A quantum dot of 15 unit cubes in three layers

Layer 1:
· · ·
A B C
D E ·

Layer 2:
F · ·
G H I
J K ·

Layer 3:
· · ·
L M ·
N O ·

Layers are stacked along z, with x to the right and y up the page. Bound the lowest eigenvalue λ of the continuum −∇² in the union of A to O, with ψ = 0 on its surface. How much does λ rise when one cube is removed?

Bounds, including those on each rise, are rounded outwards (lower ones down, upper ones up). Gaps and rises come from the printed bounds.

Enlarging the dot lowers λ, so the enclosing 3×3×3 box gives λ ≥ π²(1/9 + 1/9 + 1/9) ≥ 3.289. The ball of the same volume 15, with a radius just under 1.5300, lies lower too (Faber–Krahn), so λ ≥ π²/1.5300² ≥ 4.216. Along a wall-to-wall chord of length ℓ, the kinetic energy is at least π²/ℓ² per unit probability. Summed over the axis-parallel chords through a point, 1/ℓ² is 1/9 + 1/9 + 1/9 = 1/3 in G; 1/9 + 1/9 + 1/4 = 17/36 in A, B, H and J; 1/9 + 1/4 + 1/4 = 11/18 in D, E, K, L, M, N and O; 1/9 + 1/4 + 1 = 49/36 in C and I; 1/9 + 1 + 1 = 19/9 in F. So λ ≥ π²/3 ≥ 3.289.

A plane section, which costs at least its own lowest level (certified separately), can replace two of the chords. Each cube then pays for its section and for the chord normal to it.

normal | sections and their lower bounds | a cheapest cube | λ ≥
x | ADFGJLN 3.26; BEHKMO 3.56; CI 12.33 | A: 3.26 + π²/9 | 4.35
y | ABCGHILM 2.72; DEJKNO 3.56; F 19.73 | G: 2.72 + π²/9 | 3.81
z | FGHIJK 4.47; ABCDE 4.69; LMNO 4.93 | G: 4.47 + π²/9 | 5.56

The inscribed 2×2×3 box ABDEGHJKLMNO gives λ ≤ 11π²/18 ≤ 6.032. A better trial state mixes the normalized ground states of three boxes, each extended by zero: u₁ on ABDEGHJKLMNO (2×2×3, level 6.032), u₂ on ABCGHI (3×1×2, level 13.44) and u₃ on FGJ (1×3×1, level 20.84). Where they overlap, (∫uᵢuⱼ, ∫∇uᵢ·∇uⱼ) is (0.394, 1.84) for u₁u₂; (0.348, 1.63) for u₁u₃; (0.153, 0.718) for u₂u₃. These are rounded to the safe side, and ψ = 25u₁ + 2u₂ + u₃ has ∫ψ² ≥ 687.412 and ∫|∇ψ|² ≤ 4112.972, so λ ≤ 5.984.

Hersch's method gives each shared face its own number p, and adds p∫ψ² over that face to the energy on one side and −p∫ψ² on the other, which changes nothing in total. Each cube then separates into intervals with these Robin coefficients at their ends (∞ at walls), and λ is at least the lowest cube's level. The table gives each interval's two coefficients and its ground state, with rounded constants and coordinates measured within the cube, and adds up the exact levels, each rounded down.

cube | x ends: ground state | y | z | level ≥
A | (∞, −0.06): sin(1.53x) | (0.09, ∞): sin(1.63(1−y)) | (∞, −0.77): sin(0.812z) | 2.34 + 2.64 + 0.65 = 5.63
B | (0.06, 2.29): sin(1.16(1−x) + 0.47) | (0.37, ∞): sin(1.78(1−y)) | (∞, −0.58): sin(1.08z) | 1.33 + 3.15 + 1.15 = 5.63
C | (−2.29, ∞): sinh(2.24(1−x)) | (∞, ∞): sin(πy) | (∞, −0.72): sin(0.891z) | −5.02 + 9.86 + 0.79 = 5.63
D | (∞, −0.16): sin(1.46x) | (∞, −0.09): sin(1.51y) | (∞, −0.56): sin(1.10z) | 2.13 + 2.28 + 1.20 = 5.61
E | (0.16, ∞): sin(1.67(1−x)) | (∞, −0.37): sin(1.29y) | (∞, −0.57): sin(1.09z) | 2.77 + 1.66 + 1.18 = 5.61
F | (∞, ∞): sin(πx) | (−3.76, ∞): sinh(3.76(1−y)) | (∞, ∞): sin(πz) | 9.86 − 14.11 + 9.86 = 5.61
G | (∞, 0.09): sin(1.63x) | (0.02, 3.76): sin(1.26(1−y) + 0.32) | (0.77, 0.81): cos(1.18z − 0.58) | 2.64 + 1.59 + 1.39 = 5.62
H | (−0.09, 2.84): sin(1.12(1−x) + 0.37) | (0.34, ∞): sin(1.76(1−y)) | (0.58, 0.88): cos(1.13z − 0.47) | 1.24 + 3.10 + 1.28 = 5.62
I | (−2.84, ∞): sinh(2.82(1−x)) | (∞, ∞): sin(πy) | (0.72, ∞): sin(1.93(1−z)) | −7.96 + 9.86 + 3.71 = 5.61
J | (∞, −0.15): sin(1.47x) | (∞, −0.02): sin(1.56y) | (0.56, 0.61): cos(1.03z − 0.50) | 2.15 + 2.42 + 1.06 = 5.63
K | (0.15, ∞): sin(1.66(1−x)) | (∞, −0.34): sin(1.32y) | (0.57, 0.69): cos(1.07z − 0.49) | 2.75 + 1.73 + 1.13 = 5.61
L | (∞, −0.05): sin(1.54x) | (0.13, ∞): sin(1.65(1−y)) | (−0.81, ∞): sin(0.741(1−z)) | 2.36 + 2.72 + 0.54 = 5.62
M | (0.05, ∞): sin(1.60(1−x)) | (0.13, ∞): sin(1.65(1−y)) | (−0.88, ∞): sin(0.593(1−z)) | 2.56 + 2.72 + 0.35 = 5.63
N | (∞, −0.05): sin(1.54x) | (∞, −0.13): sin(1.48y) | (−0.61, ∞): sin(1.04(1−z)) | 2.36 + 2.20 + 1.08 = 5.64
O | (0.05, ∞): sin(1.60(1−x)) | (∞, −0.13): sin(1.48y) | (−0.69, ∞): sin(0.935(1−z)) | 2.56 + 2.20 + 0.87 = 5.63

Hence λ ≥ 5.61, set by D, E, F, I and K, which beats the planes' 5.56. Subdividing tightens this. Each row below uses the optimal p on its grid for the lower bound, and Rayleigh–Ritz with piecewise triquadratic functions for the upper one. Graded parts grow as 1:3:5 from both ends.

parts per side | numbers p | functions | lower | upper | gap/upper | time
1 | 24 | 53 | 5.63 | 5.88 | 4.3% | 9 ms
2 equal | 276 | 659 | 5.69 | 5.82 | 2.2% | 40 ms
4 equal | 2544 | 6407 | 5.742 | 5.802 | 1.0% | 0.5 s
4 graded | 2544 | 6407 | 5.758 | 5.798 | 0.69% | 0.5 s
6 graded | 8964 | 23003 | 5.775 | 5.795 | 0.35% | 6.7 s

Removing a cube can only raise λ. The same method encloses the new level, here for seven of the cubes, favouring the well-occupied ones, beside the (uncertified) probability that each held before. Rises are measured from [5.775, 5.795].

removed | probability | lower | upper | rise
D | 4.5% | 6.590 | 6.688 | 13% to 16%
E | 4.9% | 6.653 | 6.740 | 14% to 17%
G, which cuts off F | 16% | 8.92 | 9.22 | 53% to 60%
H | 18% | 9.37 | 9.61 | 61% to 67%
J | 14% | 8.56 | 8.85 | 47% to 54%
K | 15% | 8.96 | 9.23 | 54% to 60%
M | 4.7% | 6.609 | 6.691 | 14% to 16%